A sum of squares for ten Majorana fermions with five couplings

The γᵢ are Hermitian, with γᵢγⱼ + γⱼγᵢ = 2δᵢⱼ, and act on 32 states, of both fermion parities. A string is a Hermitian product such as iγ₁γ₂, and squares to 1. Enclose the lowest eigenvalue E₀ of
  (a) H = γ₁γ₄γ₅γ₉ + 3γ₂γ₃γ₄γ₈ − 2γ₄γ₅γ₆γ₁₀ − 3γ₄γ₇γ₈γ₁₀ − 3γ₆γ₈γ₉γ₁₀
  (b) H = 2γ₁γ₄γ₅γ₉ + γ₂γ₃γ₄γ₈ − γ₄γ₅γ₆γ₁₀ + 2γ₄γ₇γ₈γ₁₀ + γ₆γ₈γ₉γ₁₀
  (c) H = −γ₁γ₄γ₅γ₉ − γ₂γ₃γ₄γ₈ − γ₄γ₅γ₆γ₁₀ − γ₄γ₇γ₈γ₁₀ − γ₆γ₈γ₉γ₁₀

Bounds are rounded outwards (lower ones down, upper ones up). Unless stated otherwise, percentages come from the rounded numbers as printed.

(a) Giving each term its own lowest eigenvalue, E₀ ≥ −12. The aim is to write the energy as a constant plus squares A†A, whose means cannot be negative. Take
  A₁ = 8 − 5γ₄γ₇γ₈γ₁₀ + 3γ₄γ₅γ₈γ₉ + γ₁γ₆γ₉γ₁₀
    A₁² = 99 − 80γ₄γ₇γ₈γ₁₀ + 48γ₄γ₅γ₈γ₉ + 16γ₁γ₆γ₉γ₁₀ − 30γ₅γ₇γ₉γ₁₀
  A₂ = 6γ₄γ₇γ₈γ₁₀ + 2γ₅γ₆γ₇γ₈ + 3γ₄γ₆γ₇γ₉ + 3γ₂γ₃γ₇γ₁₀ − γ₁γ₅γ₇γ₈γ₉γ₁₀
    A₂†A₂ = 59 − 24γ₄γ₅γ₆γ₁₀ − 36γ₆γ₈γ₉γ₁₀ + 36γ₂γ₃γ₄γ₈ + 12γ₁γ₄γ₅γ₉ − 12γ₄γ₅γ₈γ₉ − 4γ₁γ₆γ₉γ₁₀
Let W = A₁² + 4A₂†A₂, and compare it with the energy term by term:
operator | coefficient in W | in 48H
γ₁γ₄γ₅γ₉ | 4·12 = 48 | 48
γ₂γ₃γ₄γ₈ | 4·36 = 144 | 144
γ₄γ₅γ₆γ₁₀ | 4·(−24) = −96 | −96
γ₄γ₇γ₈γ₁₀ | −80 | −144
γ₆γ₈γ₉γ₁₀ | 4·(−36) = −144 | −144
γ₄γ₅γ₈γ₉ | 48 + 4·(−12) = 0 | 0
γ₁γ₆γ₉γ₁₀ | 16 + 4·(−4) = 0 | 0
γ₅γ₇γ₉γ₁₀ | −30 | 0
1 | 99 + 4·59 = 335 | 0
So 48H = W − 335 − 64γ₄γ₇γ₈γ₁₀ + 30γ₅γ₇γ₉γ₁₀. As ⟨W⟩ ≥ 0 and no string's mean exceeds 1 in size, E₀ ≥ (−335 − 64 − 30)/48 = −143/16 = −8.9375.

For an upper bound, start from the uniform mixture with γ₄γ₅γ₆γ₁₀ = γ₄γ₇γ₈γ₁₀ = γ₆γ₈γ₉γ₁₀ = 1. With c = cos θ and s = sin θ, U = exp(iθG/2) has U†PU = cP + i·sPG if P anticommutes with G. Apply U for
  G = iγ₂γ₃γ₄γ₆γ₉γ₁₀, c₁ = 15/17, s₁ = −8/17
Only products of the fixed strings have nonzero means in the starting state, so ⟨γ₁γ₄γ₅γ₉⟩ = 0, ⟨γ₂γ₃γ₄γ₈⟩ = s₁ = −8/17, ⟨γ₄γ₅γ₆γ₁₀⟩ = ⟨γ₆γ₈γ₉γ₁₀⟩ = c₁ = 15/17, ⟨γ₄γ₇γ₈γ₁₀⟩ = 1. This gives ⟨H⟩ = 3·(−8/17) − 2·(15/17) − 3 − 3·(15/17) = −150/17 ≤ −8.8235.

Hence −8.9375 ≤ E₀ ≤ −8.8235, a gap of 1.3% of the trial energy's depth below the spectrum's mean (at 0). Numerically (uncertified) E₀ ≈ −8.9031, so the upper bound has 70% of the slack. Of the unrounded lower bound's slack in the ground state, in shares rounded to add up, the squares in turn hold 10%, 48%, and the leftover terms 42%.

(b) Term by term, E₀ ≥ −7. Take
  A₁ = 2γ₄γ₇γ₈γ₁₀ + 3γ₅γ₆γ₇γ₈ − γ₄γ₅γ₈γ₉ + γ₂γ₃γ₅γ₆γ₈γ₁₀
    A₁†A₁ = 15 − 12γ₄γ₅γ₆γ₁₀ − 4γ₅γ₇γ₉γ₁₀ + 6γ₄γ₆γ₇γ₉ − 6γ₂γ₃γ₇γ₁₀
  A₂ = 2 + 4γ₄γ₇γ₈γ₁₀ − γ₄γ₆γ₇γ₉ + γ₂γ₃γ₇γ₁₀ − 2γ₁γ₅γ₇γ₈γ₉γ₁₀
    A₂†A₂ = 26 + 16γ₄γ₇γ₈γ₁₀ − 4γ₄γ₆γ₇γ₉ + 4γ₂γ₃γ₇γ₁₀ + 8γ₆γ₈γ₉γ₁₀ + 8γ₂γ₃γ₄γ₈ + 16γ₁γ₄γ₅γ₉
Let W = 2A₁†A₁ + 3A₂†A₂:
operator | in W | in 24H
γ₁γ₄γ₅γ₉ | 3·16 = 48 | 48
γ₂γ₃γ₄γ₈ | 3·8 = 24 | 24
γ₄γ₅γ₆γ₁₀ | 2·(−12) = −24 | −24
γ₄γ₇γ₈γ₁₀ | 3·16 = 48 | 48
γ₆γ₈γ₉γ₁₀ | 3·8 = 24 | 24
γ₅γ₇γ₉γ₁₀ | 2·(−4) = −8 | 0
γ₄γ₆γ₇γ₉ | 2·6 + 3·(−4) = 0 | 0
γ₂γ₃γ₇γ₁₀ | 2·(−6) + 3·4 = 0 | 0
1 | 2·15 + 3·26 = 108 | 0
So 24H = W − 108 + 8γ₅γ₇γ₉γ₁₀. Thus E₀ ≥ (−108 − 8)/24 = −29/6 ≥ −4.8334.

For an upper bound, start from the uniform mixture with γ₄γ₅γ₆γ₁₀ = 1, γ₄γ₇γ₈γ₁₀ = γ₆γ₈γ₉γ₁₀ = −1. Apply U in turn for
  G = iγ₁γ₄γ₅γ₆γ₈γ₁₀, c₁ = 4/5, s₁ = −3/5
  G = iγ₂γ₃γ₄γ₆γ₉γ₁₀, c₂ = 12/13, s₂ = 5/13
Then ⟨γ₁γ₄γ₅γ₉⟩ = s₁ = −3/5, ⟨γ₂γ₃γ₄γ₈⟩ = −c₁s₂ = −4/13, ⟨γ₄γ₅γ₆γ₁₀⟩ = c₂ = 12/13, ⟨γ₄γ₇γ₈γ₁₀⟩ = −c₁ = −4/5, ⟨γ₆γ₈γ₉γ₁₀⟩ = −c₁c₂ = −48/65. This gives ⟨H⟩ = 2·(−3/5) − 4/13 − 12/13 + 2·(−4/5) − 48/65 = −62/13 ≤ −4.7692.

Hence −4.8334 ≤ E₀ ≤ −4.7692, a gap of 1.3% of the trial energy's depth below the spectrum's mean (at 0). Numerically E₀ ≈ −4.7992, so the lower bound has 53% of the slack. The squares hold 36%, 64%, and the leftover terms 0%.

(c) Term by term, E₀ ≥ −5. Take
  A₁ = 9 − 4γ₁γ₄γ₅γ₉ − 5γ₂γ₃γ₄γ₈ − 5γ₆γ₈γ₉γ₁₀ + 3γ₅γ₆γ₇γ₈
    A₁² = 156 − 72γ₁γ₄γ₅γ₉ − 90γ₂γ₃γ₄γ₈ − 90γ₆γ₈γ₉γ₁₀ + 54γ₅γ₆γ₇γ₈ − 30γ₅γ₇γ₉γ₁₀
  A₂ = 3 − γ₁γ₄γ₅γ₉ − 5γ₄γ₇γ₈γ₁₀ − 3γ₅γ₆γ₇γ₈
    A₂² = 44 − 6γ₁γ₄γ₅γ₉ − 30γ₄γ₇γ₈γ₁₀ − 18γ₅γ₆γ₇γ₈ − 30γ₄γ₅γ₆γ₁₀
Let W = A₁² + 3A₂²:
operator | in W | in 90H
γ₁γ₄γ₅γ₉ | −72 + 3·(−6) = −90 | −90
γ₂γ₃γ₄γ₈ | −90 | −90
γ₄γ₅γ₆γ₁₀ | 3·(−30) = −90 | −90
γ₄γ₇γ₈γ₁₀ | 3·(−30) = −90 | −90
γ₆γ₈γ₉γ₁₀ | −90 | −90
γ₅γ₆γ₇γ₈ | 54 + 3·(−18) = 0 | 0
γ₅γ₇γ₉γ₁₀ | −30 | 0
1 | 156 + 3·44 = 288 | 0
So 90H = W − 288 + 30γ₅γ₇γ₉γ₁₀. Thus E₀ ≥ (−288 − 30)/90 = −53/15 ≥ −3.5334.

For an upper bound, start from the uniform mixture with γ₄γ₅γ₆γ₁₀ = γ₄γ₇γ₈γ₁₀ = γ₆γ₈γ₉γ₁₀ = 1. Apply U in turn for
  G = iγ₂γ₃γ₄γ₆γ₉γ₁₀, c₁ = 15/17, s₁ = 8/17
  G = iγ₁γ₅γ₇γ₈γ₉γ₁₀, c₂ = 12/13, s₂ = −5/13
Then ⟨γ₁γ₄γ₅γ₉⟩ = −s₂ = 5/13, ⟨γ₂γ₃γ₄γ₈⟩ = s₁c₂ = 96/221, ⟨γ₄γ₅γ₆γ₁₀⟩ = c₁ = 15/17, ⟨γ₄γ₇γ₈γ₁₀⟩ = c₂ = 12/13, ⟨γ₆γ₈γ₉γ₁₀⟩ = c₁c₂ = 180/221. This gives ⟨H⟩ = −5/13 − 96/221 − 15/17 − 12/13 − 180/221 = −760/221 ≤ −3.4389.

Hence −3.5334 ≤ E₀ ≤ −3.4389, a gap of 2.7% of the trial energy's depth below the spectrum's mean (at 0). Numerically E₀ ≈ −3.4495, so the lower bound has 89% of the slack. The squares hold 30%, 70%, and the leftover terms 0%.